Density-matrix bounds for MgH₃⁻ as the Mg–H1 bond stretches, (6e, 7o)

The model geometry is planar D3h, with these bond lengths in Å: each Mg–H 1.81. From there Mg–H1 is set to r = 1.5, 1.81, 2.2, 2.6, 3.1, 3.6 and 4.5 Å, the pieces moving rigidly. At each point H is the Coulomb Hamiltonian of 6 electrons in the 7 natural orbitals of a ¹A₁ CASSCF/def2-SVP solution, with 5 inner orbitals (3 a₁, 1 b₁, 1 b₂) kept full. This finite model is defined by its integrals in double precision, and its lower bounds say nothing about the continuum.

Orbitals at 1.81 Å (C2v labels; main atomic weights; outer means beyond the valence shells):
1 (a₁): σ(Mg–H); Mg 3s 43%, H2/H3 1s 34%
2 (a₁): σ(Mg–H1); H1 1s 54%, H2/H3 1s 33%
3 (b₂): σ(Mg–H2, Mg–H3); H2/H3 1s 87%, Mg 3p 12%
4 (a₁): σ*(Mg–H); Mg 3s 52%, H2/H3 1s 27%
5 (a₁): σ*(Mg–H1); Mg 3p 71%, H1 1s 8%, non-valence 17%
6 (b₂): on Mg; Mg 3p 71%, H2/H3 1s 12%, non-valence 17%
7 (b₁): partly outer

E(r) is H's lowest singlet eigenvalue, in millihartree (mEh) from −201.234 hartree. The correlation energy will mean its depth below the restricted Hartree–Fock solution of H that is reached from Φ, the closed-shell determinant of these orbitals with most weight in that state. How do the lower bounds hold up along this path, and do MP2 or coupled cluster fall below them?

Energy bounds are rounded outwards (lower ones down, upper ones up), and MP2, CCSD and CCSD(T) energies towards E. The bounds' gaps, and the percentages that follow, come from the printed numbers.

⟨H⟩ is linear in the one- and two-electron density matrices (the moments), so its minimum under conditions that every state obeys is a lower bound, here certified in interval arithmetic. The minimizing moments are called the optimum. With annihilators a, occupations n = a†a and their total N, ⟨B†B⟩ ≥ 0 for any linear combination B of monomials aa (D), a†a† (Q) or a†a (G). For aaa (T1) or a†aa (T2), the three-electron terms cancel in ⟨B†B + BB†⟩ ≥ 0. The moments are spin-invariant, and obey the sum rules ⟨X(N − 6)⟩ = ⟨XS_z⟩ = 0 for X = 1 or a†a.

Full CI gives the trial state Ψ (¹A₁), which is numerically exact, so the gaps below are the lower bounds' own slack.
r | natural occupations | weight of Φ | correlation energy | E ≤
1.5 Å | 1.98 1.97 1.97 0.03 0.02 0.02 0.00 | 0.96 | 44.6 | −26.911
1.81 Å | 1.98 1.97 1.97 0.04 0.02 0.02 0.00 | 0.96 | 45.4 | −45.137
2.2 Å | 1.98 1.97 1.96 0.05 0.03 0.02 0.00 | 0.95 | 48.5 | −37.079
2.6 Å | 1.98 1.97 1.94 0.07 0.03 0.02 0.00 | 0.94 | 52.7 | −20.321
3.1 Å | 1.97 1.97 1.91 0.10 0.03 0.02 0.00 | 0.92 | 58.3 | 0.344
3.6 Å | 1.97 1.97 1.87 0.14 0.03 0.02 0.00 | 0.91 | 63.8 | 17.640
4.5 Å | 1.97 1.96 1.76 0.24 0.03 0.02 0.00 | 0.85 | 75.7 | 41.045

Lower bounds, with each gap as a share of the correlation energy:
r | DQ | DQG | DQG+T1 | DQG+T1+T2
1.5 Å | −46.00 (43%) | −27.691 (1.7%) | −27.042 (0.29%) | −26.917 (0.013%)
1.81 Å | −63.29 (40%) | −45.988 (1.9%) | −45.291 (0.34%) | −45.145 (0.018%)
2.2 Å | −54.57 (36%) | −37.978 (1.9%) | −37.259 (0.37%) | −37.087 (0.016%)
2.6 Å | −37.24 (32%) | −21.258 (1.8%) | −20.526 (0.39%) | −20.331 (0.019%)
3.1 Å | −16.00 (28%) | −0.651 (1.7%) | 0.110 (0.40%) | 0.333 (0.019%)
3.6 Å | 1.42 (25%) | 16.564 (1.7%) | 17.376 (0.41%) | 17.627 (0.020%)
4.5 Å | 23.96 (23%) | 39.712 (1.8%) | 40.702 (0.45%) | 41.027 (0.024%)
mean seconds | 0.03 | 0.06 | 0.1 | 0.6

Next is the DQG optimum, uncertified. An eigenvalue is the least value of a condition's mean square over B with coefficients of norm 1 (– if above −10⁻⁵).
r | DQG gap | largest difference from Ψ's occupations | T1 eigenvalue | T2 eigenvalue | gap closed by T1
1.5 Å | 0.780 | 0.0008 | −0.0021 | −0.0046 | 83%
1.81 Å | 0.851 | 0.0014 | −0.0027 | −0.0077 | 82%
2.2 Å | 0.899 | 0.0014 | −0.0030 | −0.0089 | 80%
2.6 Å | 0.937 | 0.0011 | −0.0035 | −0.0096 | 78%
3.1 Å | 0.995 | 0.0015 | −0.0035 | −0.010 | 76%
3.6 Å | 1.076 | 0.0022 | −0.0036 | −0.011 | 75%
4.5 Å | 1.333 | 0.0033 | −0.0044 | −0.011 | 74%

At 1.81 Å, Ψ has the leading weights |2220000⟩ 0.960, |1121100⟩ 0.0060, |1211010⟩ 0.0050 (digits are occupations of that point's natural orbitals, in order). The DQG optimum violates T2, for example on orbitals 4 [σ*(Mg–H)], 5 [σ*(Mg–H1)] and 6 [on Mg]. Take B₁ = a†₄↓a₆↑a₅↑ and B₂ = a†₆↓a₅↑a₄↑ (braces are anticommutators).
rounded mean of | Ψ | DQG
{B₁†, B₁} = (1−n₄↓)n₅↑n₆↑ + n₄↓(1−n₅↑)(1−n₆↑) = n₄↓ − n₄↓n₅↑ − n₄↓n₆↑ + n₅↑n₆↑ | 0.0085 | 0.0106
{B₂†, B₂} = n₄↑n₅↑(1−n₆↓) + (1−n₄↑)(1−n₅↑)n₆↓ | 0.0045 | 0.0002
{B₁†, B₂} = [n₅↑ + (1−n₅↑)]a†₆↑a†₆↓a₄↓a₄↑ = a†₆↑a†₆↓a₄↓a₄↑ | 0.0050 | 0.0057
In the last column the cross term's size exceeds the Cauchy–Schwarz limit √(0.0106×0.0002) = 0.0015. For B = B₁ − 2B₂, ⟨B†B + BB†⟩ = 0.0106 + 4×0.0002 − 4×0.0057 = −0.0114, against 0.0065 in Ψ. Alone, this 2×2 block gives E ≥ −45.969, closing 2.2% of the gap.

That optimum also violates T1, for example on orbitals 1 [σ(Mg–H)], 2 [σ(Mg–H1)], 3 [σ(Mg–H2, Mg–H3)], 4 [σ*(Mg–H)] and 6 [on Mg]. Take B₁ = a₄↓a₃↑a₂↑ and B₂ = a₆↓a₂↑a₁↑.
rounded mean of | Ψ | DQG
{B₁†, B₁} = n₂↑n₃↑n₄↓ + (1−n₂↑)(1−n₃↑)(1−n₄↓) = 1 − n₂↑ − n₃↑ − n₄↓ + n₂↑n₃↑ + n₂↑n₄↓ + n₃↑n₄↓ | 0.0045 | 0.0045
{B₂†, B₂} = n₁↑n₂↑n₆↓ + (1−n₁↑)(1−n₂↑)(1−n₆↓) | 0.0059 | 0.0023
{B₁†, B₂} = −[n₂↑ + (1−n₂↑)]a†₃↑a†₄↓a₆↓a₁↑ = −a†₃↑a†₄↓a₆↓a₁↑ | 0.0040 | 0.0039
In the last column the cross term's size exceeds the Cauchy–Schwarz limit √(0.0045×0.0023) = 0.0032. For B = B₁ − B₂, ⟨B†B + BB†⟩ = 0.0045 + 0.0023 − 2×0.0039 = −0.0010, against 0.0024 in Ψ. Alone, this 2×2 block gives E ≥ −45.985, closing 0.4% of the gap.

At 4.5 Å, where the DQG gap is largest in mEh, Ψ has the leading weights |2220000⟩ 0.854, |2202000⟩ 0.115, |1120110⟩ 0.0095. The DQG optimum violates T2, for example on orbitals 4 [σ*(Mg–H1)], 5 [σ*(Mg–H2, Mg–H3)] and 6 [on Mg]. Take B₁ = a†₅↓a₆↑a₄↑ and B₂ = a†₅↓a₆↑a₅↑.
rounded mean of | Ψ | DQG
{B₁†, B₁} = n₄↑(1−n₅↓)n₆↑ + (1−n₄↑)n₅↓(1−n₆↑) = n₅↓ − n₄↑n₅↓ + n₄↑n₆↑ − n₅↓n₆↑ | 0.0078 | 0.0082
{B₂†, B₂} = n₅↑(1−n₅↓)n₆↑ + (1−n₅↑)n₅↓(1−n₆↑) | 0.0019 | 0.0017
{B₁†, B₂} = [(1−n₅↓)n₆↑ − n₅↓(1−n₆↑)]a†₄↑a₅↑ = −(n₅↓ − n₆↑)a†₄↑a₅↑ | 0.0032 | 0.0070
In the last column the cross term's size exceeds the Cauchy–Schwarz limit √(0.0082×0.0017) = 0.0037. For B = B₁ − B₂, ⟨B†B + BB†⟩ = 0.0082 + 0.0017 − 2×0.0070 = −0.0041, against 0.0033 in Ψ. Alone, this 2×2 block gives E ≥ 39.780, closing 5.1% of the gap.

That optimum also violates T1, for example on orbitals 1, 2 [σ(Mg–H2, Mg–H3)], 3 [σ(Mg–H1)], 4 [σ*(Mg–H1)] and 6 [on Mg]. Take B₁ = a₄↑a₃↑a₁↑ and B₂ = a₆↑a₃↑a₂↑.
rounded mean of | Ψ | DQG
{B₁†, B₁} = n₁↑n₃↑n₄↑ + (1−n₁↑)(1−n₃↑)(1−n₄↑) = 1 − n₁↑ − n₃↑ − n₄↑ + n₁↑n₃↑ + n₁↑n₄↑ + n₃↑n₄↑ | 0.0017 | 0.0034
{B₂†, B₂} = n₂↑n₃↑n₆↑ + (1−n₂↑)(1−n₃↑)(1−n₆↑) | 0.0053 | 0.0007
{B₁†, B₂} = [n₃↑ + (1−n₃↑)]a†₁↑a†₄↑a₆↑a₂↑ = a†₁↑a†₄↑a₆↑a₂↑ | 0.0027 | 0.0046
In the last column the cross term's size exceeds the Cauchy–Schwarz limit √(0.0034×0.0007) = 0.0015. For B = B₁ − B₂, ⟨B†B + BB†⟩ = 0.0034 + 0.0007 − 2×0.0046 = −0.0051, against 0.0016 in Ψ. Alone, this 2×2 block gives E ≥ 39.754, closing 3.2% of the gap.

MP2, CCSD (iterated from the CISD amplitudes) and CCSD(T) are floating-point values for the same H, on the restricted Hartree–Fock solution that Φ relaxes to.
r | HOMO–LUMO gap (hartree) | MP2 | CCSD | CCSD(T)
1.5 Å | 0.78 | −11.3 | −26.828 | −26.885
1.81 Å | 0.75 | −29.0 | −45.036 | −45.104
2.2 Å | 0.66 | −19.1 | −36.949 | −37.034
2.6 Å | 0.56 | 0.1 | −20.161 | −20.265
3.1 Å | 0.47 | 23.8 | 0.541 | 0.410
3.6 Å | 0.40 | 43.9 | 17.87 | 17.712
4.5 Å | 0.30 | 72.6 | 41.43 | 41.121
All the values shown lie above the upper bounds, and so above E.

One point's lower bound and another's upper bound enclose E(4.5 Å) − E(1.81 Å), which the trial energies put at 86.182.
conditions | at least | at most | width over that
DQG | 39.712 − (−45.137) = 84.849 | 41.045 − (−45.988) = 87.033 | 2.5%
DQG+T1 | 40.702 − (−45.137) = 85.839 | 41.045 − (−45.291) = 86.336 | 0.58%
DQG+T1+T2 | 41.027 − (−45.137) = 86.164 | 41.045 − (−45.145) = 86.19 | 0.030%
DQG proves that 1.81 Å is the lowest of these points in this orbital space, whereas DQ cannot rule out 1.5 Å or 2.2 Å.